Zero-point energy of singlet SnH₂ with the exact kinetic energy

In singlet SnH₂, let ρ₁ and ρ₂ be the vectors from the central Sn to the two H atoms, in units of 1.781 Å, and θ the angle between them. Put uᵢ = 1/|ρᵢ|, zᵢ = 1 − uᵢ and d = cos θ + 0.01. With the commonest isotopes and the centre of mass removed, in cm⁻¹,

H = −5.273(∇₁² + ∇₂²) − (0.2105∇₁ + 0.2105∇₂)² + V₁ + V₂ + 5.273(u₁² + u₂²)(1400d² + 440d³) + W,
Vᵢ = 135000zᵢ² − 43000zᵢ³ + 30000zᵢ⁶,
W = 34z₁z₂ − 2100(z₁u₁d + z₂u₂d).

The potential was fitted to B3LYP/def2-TZVPP gradients near equilibrium, except for the sixth powers, which were added to keep each Vᵢ above most of its quadratic term. The rounded numbers define H. Bound the lowest of its levels E₀ ≤ E₁ ≤ … with zero angular momentum and no exchange symmetry imposed. All claims are about this model, not about experiment.

Bounds, including any figure marked "at least", are rounded outwards (lower ones down, upper ones up), and the coefficients of inequalities in the safe direction. Gaps and percentages come from the printed bounds.

Three steps lead to a solvable operator below H. The term with the sum of gradients is the central Sn atom's kinetic energy, which is nonnegative and is dropped. By Sturm's theorem Vᵢ ≥ 112000zᵢ². And completing squares, 34z₁z₂ ≥ −17(z₁² + z₂²) and −2100zᵢuᵢd ≥ −2100zᵢ² − 100·5.273uᵢ²d².

At zero angular momentum ψ depends only on the lengths ρᵢ and on c = cos θ, and on ρ₁ρ₂ψ each −∇ᵢ² acts as −∂²/∂ρᵢ² + uᵢ²L², with L² = −∂_c(1 − c²)∂_c. What is left therefore separates, since both bonds see the same angular operator L² + 1300d² + 440d³. Its lowest levels λ are at least 35.21, 105.85 and 174.98, as found in Legendre polynomials with the potential among high degrees replaced by its minimum.

Each bond is then a Kratzer problem k(−∂²/∂ρ² + λu²) + Dz², with levels D(1 − g/n²) for g = D/k and n = v + ½ + √(g + λ + ¼), v = 0, 1, …. For Sn–H, k = 5.273 and D = 112000 − 17 − 2100 = 109883, so g ≈ 20838.8 and the lowest has n − √g ≈ 0.622769 and an energy of at least 941.99. Adding the two bonds' energies at the same λ, for quanta (v₁, v₂, angular), gives E₀ ≥ 1883.98 from (0, 0, 0), E₁ ≥ 2616.28 from (0, 0, 1), E₂ ≥ 3328.2 from (0, 0, 2) and E₃ ≥ 3371.42 from (0, 1, 0) (100 ms).

That bound on E₀ is 184.9 under the best upper bound below, or 8.9% of E₀. In the best trial state below (uncertified), the central atom's kinetic energy accounts for 8.5 of it, the lowered stretching curves for 141.3 and the cross terms for 27.2; the other 7.9 is gained by relaxing the state.

Now take ρ₁^159.5 exp(−159ρ₁) ρ₂^159.5 exp(−159ρ₂) (1 − cos θ)^19(1 + cos θ)^18 times a polynomial in ρ₁, ρ₂ and cos θ. All integrals are rational multiples of its norm (4.2 s). The Ritz energy ε is an upper bound, and with E₁ ≥ 2616.28 and the variance σ², Temple's lower bound is ε − σ²/(2616.28 − ε), provided that the denominator is positive.

degree | functions | ε | σ² | Temple's bound | gap/E₀
0 | 1 | 2071.5 | 3461 | 2065.1 | 0.31%
2 | 10 | 2069.2 | 1120 | 2067.1 | 0.10%
4 | 35 | 2068.881 | 17.16 | 2068.849 | 0.0015%
6 | 84 | 2068.8775 | 2.722 | 2068.8725 | 0.00024%
8 | 165 | 2068.87703 | 0.3559 | 2068.87637 | 3.2×10⁻⁵%
10 | 286 | 2068.87698 | 0.06287 | 2068.87685 | 6.3×10⁻⁶%

So 2068.87685 ≤ E₀ ≤ 2068.87698 for singlet SnH₂. The harmonic frequencies of this H are 1694.5, 1694.5 and 792.0, and half their sum, 2090.5, is too high by at least 21. The best state has ⟨zᵢ⟩ = 0.00912 and ⟨d⟩ = −0.0054, uncertified.

Gaps and ratios use the printed bounds unless stated. Intermediate decimals and uncertified values are each rounded from full precision. The final lower bound is the row of degree 10.